Handy–Bessis bounds for the well x⁶ + 2x⁴ − 3x³ − x

A particle on the whole line has H = ½p² + V, with V = x⁶ + 2x⁴ − 3x³ − x and ħ = m = 1. Bound the lowest level, E₀.

Bounds, including derived ones, are rounded outwards (lower ones down, upper ones up). Widths come from the printed numbers.

The lowest state has no node, so μₜ = ∫xᵗψ dx are the moments of a positive measure. For a test function h, (H − E)h = R with
  R = −0.5h″ + (x⁶ + 2x⁴ − 3x³ − x − E)h.
At E = E₀, ∫Rψ dx = 0. Taking h = xᵗ gives
  μₜ₊₆ + 2μₜ₊₄ − 3μₜ₊₃ − μₜ₊₁ − Eμₜ − 0.5t(t − 1)μₜ₋₂ = 0
With μ₀ = 1, in terms of E, μ₁, μ₂, μ₃, μ₄ and μ₅,
  μ₆ = E + μ₁ + 3μ₃ − 2μ₄
  μ₇ = Eμ₁ + μ₂ + 3μ₄ − 2μ₅
  μ₈ = 1 − 2E − 2μ₁ + Eμ₂ − 5μ₃ + 4μ₄ + 3μ₅
  μ₉ = 3E + 6μ₁ − 2Eμ₁ − 2μ₂ + 9μ₃ + Eμ₃ − 11μ₄ + 4μ₅

Their Hankel matrix must be positive. For instance,
  μ₄μ₆ − μ₅² = Eμ₄ + μ₁μ₄ + 3μ₃μ₄ − 2μ₄² − μ₅² ≥ 0
Where that fails, some h has R > 0, which the integral above forbids at E₀. At E = −0.55,
  h = x⁴ − 2x³ − 2x² + 2.3x + 3.9
  h″ = 12x² − 12x − 4
  R = x¹⁰ − 2x⁹ − 4.7x⁷ + 5.9x⁶ + 9.6x⁵ + 3.45x⁴ − 10.8x³ − 9.4x² + 3.365x + 4.145
R is positive, with minimum 0.067 at x ≈ 0.880. As h > 0 too, the local energy E + R/h exceeds E, and E₀ > −0.55 (Barta).
At E = 1,
  h = x⁶ − 3x⁵ − 5x⁴ + 13x³ + 16x² − 15x − 17
  h″ = 30x⁴ − 60x³ − 60x² + 78x + 32
  R = x¹² − 3x¹¹ − 3x¹⁰ + 4x⁹ + 15x⁸ + 25x⁷ − 22x⁶ − 70x⁵ − 12x⁴ + 52x³ + 29x² − 7x + 1
R is positive, with minimum 0.64 at x ≈ 0.0968. Here h changes sign at x ≈ −1.00 and 1.35. Kept only where h < 0, so that hR < 0, the test function is a trial state of energy below E, so E₀ < 1.
The table has the best bounds found as more moments are used, each with an exactly checked h. Diagonalization guides the search for E. The interval's width is relative to the first excitation energy, E₁ − E₀ ≈ 2.53.

moments up to | matrix size | E₀ | width | seconds
x⁶ | 4 | ≥ −1.3 | — | 0.02
x⁸ | 5 | ≥ −1.3 | — | 0.03
x¹⁰ | 6 | ≥ −0.5 | — | 0.03
x¹² | 7 | [0.04, 0.9] | 0.34 | 0.05
x¹⁴ | 8 | [0.04, 0.49] | 0.18 | 0.05
x¹⁶ | 9 | [0.24, 0.46] | 0.087 | 0.07
x²⁰ | 11 | [0.310, 0.342] | 0.013 | 0.1
x²⁴ | 13 | [0.3317, 0.3364] | 0.0019 | 0.1
x²⁸ | 15 | [0.33300, 0.33370] | 2.8×10⁻⁴ | 0.2
x³² | 17 | [0.33320, 0.333302] | 4.0×10⁻⁵ | 0.3
x⁴⁰ | 21 | [0.3332771, 0.3332789] | 7.1×10⁻⁷ | 0.5

Any positive factor may multiply both the measure and the test function, which changes the recursion. With moments up to x¹⁶, and factors scaled to the diagonalized state's size:

factor | E₀ | width
exp(−0.3x²) | [0.24, 0.375] | 0.053
exp(−0.7x²) | [0.27, 0.365] | 0.038
exp(−2x²) | [0.291, 0.352] | 0.024
exp(−0.16x⁴) | [0.310, 0.344] | 0.013
exp(−0.4x⁴) | ≤ 2.2 | —
exp(−x⁴) | ≤ 0.41 | —

With the factor exp(−0.16x⁴),
  R = −0.5h″ + 0.64x³h′ + (0.7952x⁶ + 2x⁴ − 3x³ + 0.96x² − x − E)h
  0.7952μₜ₊₆ + 2μₜ₊₄ − 3μₜ₊₃ + 0.32(2t + 3)μₜ₊₂ − μₜ₊₁ − Eμₜ − 0.5t(t − 1)μₜ₋₂ = 0
At E = −0.3,
  h = x⁴ − 4x³ + 10x + 10
  h′ = 4x³ − 12x² + 10
  h″ = 12x² − 24x
  R = 0.7952x¹⁰ − 3.1808x⁹ + 2x⁸ − 3.048x⁷ + 23.472x⁶ + 7.48x⁵ − 5.7x⁴ − 15.2x³ − 6.4x² + 5x + 3
R is positive, with minimum 0.48 at x ≈ 0.739. Also h > 0, so E₀ > −0.3.
At E = 0.4,
  h = x⁸ − 2x⁷ − 3.5x⁶ + 2x⁵ + 5x⁴ + 19x³ + 12.6x² − 40.3x − 39.3
  h′ = 8x⁷ − 14x⁶ − 21x⁵ + 10x⁴ + 20x³ + 57x² + 25.2x − 40.3
  h″ = 56x⁶ − 84x⁵ − 105x⁴ + 40x³ + 60x² + 114x + 25.2
  R = 0.7952x¹⁴ − 1.5904x¹³ − 0.7832x¹² − 5.4096x¹¹ + 9.056x¹⁰ + 17.7288x⁹ − 1.18048x⁸ + 3.57344x⁷ − 74.05136x⁶ − 27.48x⁵ + 102.024x⁴ + 13.22x³ − 32.468x² − 1.58x + 3.12
R is positive, with minimum 0.092 at x ≈ −0.464. Here h changes sign at x ≈ −1.16 and 1.85, so E₀ < 0.4.

moments up to | E₀ with this factor | width | seconds
x⁶ | ≥ −0.8 | — | 0.02
x⁸ | [−0.7, 4.8] | 2.2 | 0.04
x¹⁰ | [−0.11, 1.2] | 0.52 | 0.05
x¹² | [0.25, 0.51] | 0.10 | 0.06
x¹⁴ | [0.27, 0.39] | 0.047 | 0.04
x¹⁶ | [0.310, 0.344] | 0.013 | 0.05
x²⁰ | [0.3324, 0.3343] | 7.5×10⁻⁴ | 0.1
x²⁴ | [0.333236, 0.33341] | 6.9×10⁻⁵ | 0.2
x²⁸ | [0.333270, 0.3332793] | 3.7×10⁻⁶ | 0.2
x³² | [0.33327754, 0.33327823] | 2.7×10⁻⁷ | 0.2

Perturbation theory about the oscillator 8x², whose lowest state is exp(−2x²), multiplies that state by 1 + h₁ + h₂ + …, with
  h₁ = (672x + 1347x² + 384x³ − 252x⁴ − 64x⁶)/1536
Its partial sums, of the terms as rounded, compare with the best bounds on E₀ as follows.

order | energy term | sum | (sum − nearer bound)/(E₁ − E₀)
0 and 1 | 575/512 ≈ 1.1230 | 1.1230 | 0.31
2 | ≈ −0.2868 | 0.8362 | 0.20
3 | ≈ −0.1861 | 0.6501 | 0.13
4 | ≈ −0.1327 | 0.5174 | 0.073
5 | ≈ −0.0888 | 0.4286 | 0.038
6 | ≈ −0.0628 | 0.3658 | 0.013

Let E* be the lowest level for V = x⁶ + x⁴ − 3x³ − x. With test functions exp(−0.16x⁴) h,
  R = −0.5h″ + 0.64x³h′ + (0.7952x⁶ + x⁴ − 3x³ + 0.96x² − x − E)h
  0.7952μₜ₊₆ + μₜ₊₄ − 3μₜ₊₃ + 0.32(2t + 3)μₜ₊₂ − μₜ₊₁ − Eμₜ − 0.5t(t − 1)μₜ₋₂ = 0
  μ₆ = (625E + 625μ₁ − 600μ₂ + 1875μ₃ − 625μ₄)/497
  μ₇ = (625Eμ₁ + 625μ₂ − 1000μ₃ + 1875μ₄ − 625μ₅)/497
  μ₈ = (310625 − 390625E − 390625μ₁ + 375000μ₂ + 310625Eμ₂ − 861250μ₃ − 305175μ₄ + 931875μ₅)/247009
At E = −0.3,
  h = x⁶ − x⁵ − 3x⁴ − 2x³ + 2x² + 9.3x + 9
  h′ = 6x⁵ − 5x⁴ − 12x³ − 6x² + 4x + 9.3
  h″ = 30x⁴ − 20x³ − 36x² − 12x + 4
  R = 0.7952x¹² − 0.7952x¹¹ − 1.3856x¹⁰ − 5.5904x⁹ + 6.3904x⁸ + 9.23536x⁷ + 5.8968x⁶ + 0.24x⁵ − 28.32x⁴ − 4.72x³ + 17.94x² − 0.21x + 0.7
R is positive, with minimum 0.13 at x ≈ 1.03. Also h > 0, so E* > −0.3.
At E = 0.2,
  h = x⁴ + 4x³ + x² − 11x − 8
  h′ = 4x³ + 12x² + 2x − 11
  h″ = 12x² + 24x + 2
  R = 0.7952x¹⁰ + 3.1808x⁹ + 1.7952x⁸ − 7.7472x⁷ − 13.8416x⁶ − 3.48x⁵ + 23.04x⁴ + 4.6x³ − 2.88x² − 1.8x + 0.6
R is positive, with minimum 0.091 at x ≈ 0.308. Here h changes sign at x ≈ −0.829 and 1.60, so E* < 0.2.
Moments up to x³² put E* in [−0.10082227, −0.1008209], and E* − E₀ in [−0.43410050, −0.43409844].